Width of the first band of the optical superlattice 12 cos 4x − 12 cos 6x

An atom on the infinite line has H = −d²/dx² + V with V = 12 cos 4x − 12 cos 6x, of period π, in recoil units. Bound the width of band 1, counting the lowest as 1.

Bounds are rounded outwards (lower ones down, upper ones up). Percentages, and bounds on the width for this V, come from the printed numbers.

V is even, so by Floquet theory gap n lies between the levels aₙ and bₙ that grow out of cos nx and sin nx. Band 1 runs from a₀ to min(a₁, b₁), and bounding all three as below shows that these are a₀ and b₁. Subdividing the period proves V ≥ v = −19.7, against −24 from the amplitudes alone.

a₀ is the lowest level among 1, cos 2x, cos 4x, …, where
V × 1 = 12 cos 4x − 12 cos 6x
V cos 2x = 6 cos 2x − 6 cos 4x + 6 cos 6x − 6 cos 8x
V cos 4x = 6 − 6 cos 2x + 6 cos 8x − 6 cos 10x
V cos 6x = −6 + 6 cos 2x + 6 cos 10x − 6 cos 12x
V cos 8x = −6 cos 2x + 6 cos 4x + 6 cos 12x − 6 cos 14x
Twice the mean of f(H − E)g, for f and g up to cos 8x, is the matrix

  [−2E, 0, 12, −12, 0]
  [0, 10 − E, −6, 6, −6]
  [12, −6, 16 − E, 0, 6]
  [−12, 6, 0, 36 − E, 0]
  [0, −6, 6, 0, 64 − E]

At E = −5.94 its pivots in Gaussian elimination (exact in sign) are 11.9, 15.9, 7.56, 0.210 and −46.4. As one is negative, min–max gives a₀ < −5.94. On the omitted waves H − E ≥ q² + v − E, where q ≥ 10 is the wave number. So the Schur complement is at least the matrix minus Σ uuᵀ/(q² + v − E), with u each wave's column of couplings. For the lower bound take E = −6.12:

omitted | u | denominator
cos 10x | (0, 0, −6, 6, 0) | 100 − 19.7 + 6.12 = 86.42
cos 12x | (0, 0, 0, −6, 6) | 144 − 19.7 + 6.12 = 130.42
cos 14x | (0, 0, 0, 0, −6) | 196 − 19.7 + 6.12 = 182.42

The entries that change are
(3, 3): 22.12 − 36/86.42 ≈ 21.7034
(3, 4): 0 + 36/86.42 ≈ 0.4166
(4, 4): 42.12 − 36/86.42 − 36/130.42 ≈ 41.4274
(4, 5): 0 + 36/130.42 ≈ 0.2760
(5, 5): 70.12 − 36/130.42 − 36/182.42 ≈ 69.6466

The pivots become 12.2, 16.1, 7.71, 0.464 and 21.2. As none is negative, a₀ ≥ −6.12.

b₁ is the lowest level among sin x, sin 3x, sin 5x, …, where
V sin x = −6 sin 3x + 12 sin 5x − 6 sin 7x
V sin 3x = −6 sin x + 6 sin 3x + 6 sin 7x − 6 sin 9x
V sin 5x = 12 sin x + 6 sin 9x − 6 sin 11x
V sin 7x = −6 sin x + 6 sin 3x + 6 sin 11x − 6 sin 13x
V sin 9x = −6 sin 3x + 6 sin 5x + 6 sin 13x − 6 sin 15x
Up to sin 9x the matrix is

  [1 − E, −6, 12, −6, 0]
  [−6, 15 − E, 0, 6, −6]
  [12, 0, 25 − E, 0, 6]
  [−6, 6, 0, 49 − E, 0]
  [0, −6, 6, 0, 81 − E]

At E = −5.9 its pivots are 6.90, 15.7, 3.09, 17.8 and −4.47. As one is negative, b₁ < −5.9. For the lower bound take E = −5.98:

omitted | u | denominator
sin 11x | (0, 0, −6, 6, 0) | 121 − 19.7 + 5.98 = 107.28
sin 13x | (0, 0, 0, −6, 6) | 169 − 19.7 + 5.98 = 155.28
sin 15x | (0, 0, 0, 0, −6) | 225 − 19.7 + 5.98 = 211.28

The entries that change are
(3, 3): 30.98 − 36/107.28 ≈ 30.64443
(3, 4): 0 + 36/107.28 ≈ 0.33557
(4, 4): 54.98 − 36/107.28 − 36/155.28 ≈ 54.41259
(4, 5): 0 + 36/155.28 ≈ 0.23184
(5, 5): 86.98 − 36/155.28 − 36/211.28 ≈ 86.57777

The pivots become 6.98, 15.8, 3.29, 18.2 and 5.32. As none is negative, b₁ ≥ −5.98.

So −0.04 ≤ b₁ − a₀ ≤ 0.22, which gives no useful lower bound on the width. With other numbers of waves in each sector:

waves | a₀ | b₁ | uncertainty/width | time
1 | [−16, 1] | [−16, 2] | 2.9×10⁴% | 2 ms
2 | [−14, 1] | [−10.3, −1.2] | 2.0×10⁴% | 2 ms
3 | [−7.5, −4.1] | [−6.15, −5.48] | 3328% | 2 ms
4 | [−6.13, −5.93] | [−6.02, −5.75] | 384% | 2 ms
5 | [−6.12, −5.94] | [−5.971, −5.907] | 200% | 3 ms
6 | [−6.085, −6.073] | [−5.96072, −5.95977] | 11% | 3 ms
7 | [−6.08301, −6.08223] | [−5.96071, −5.95997] | 1.2% | 2 ms
8 | [−6.08296, −6.08267] | [−5.960645, −5.960582] | 0.29% | 2 ms
9 | [−6.0829339, −6.0829283] | [−5.96064011, −5.96063969] | 0.0049% | 2 ms
10 | [−6.08293355, −6.08293288] | [−5.96064010, −5.96063972] | 0.00086% | 2 ms

The width therefore lies in [0.12229278, 0.12229383], about 12% of the free value 1 − 0.

A band's Wannier function is centred on x = 0 if its two edges have the same parity, and on π/2 otherwise (Kohn, Zak). Certified with up to 24 waves, and rounded outwards:

band | bottom | top | centre
1 | a₀ ≥ −6.09 | b₁ ≤ −5.96 | π/2
2 | a₁ ≥ −5.60 | b₂ ≤ −5.44 | π/2
3 | a₂ ≥ 7.39 | a₃ ≤ 7.79 | 0

Changing one amplitude:

amplitude of cos 6x | width of band 1
12 | [0.122, 0.123]
0 | [0.376, 0.377]
−6 | [0.231, 0.232]
−12 | [0.122, 0.123]
−24 | [0.0299, 0.0300]
−36 | [0.00767, 0.00768]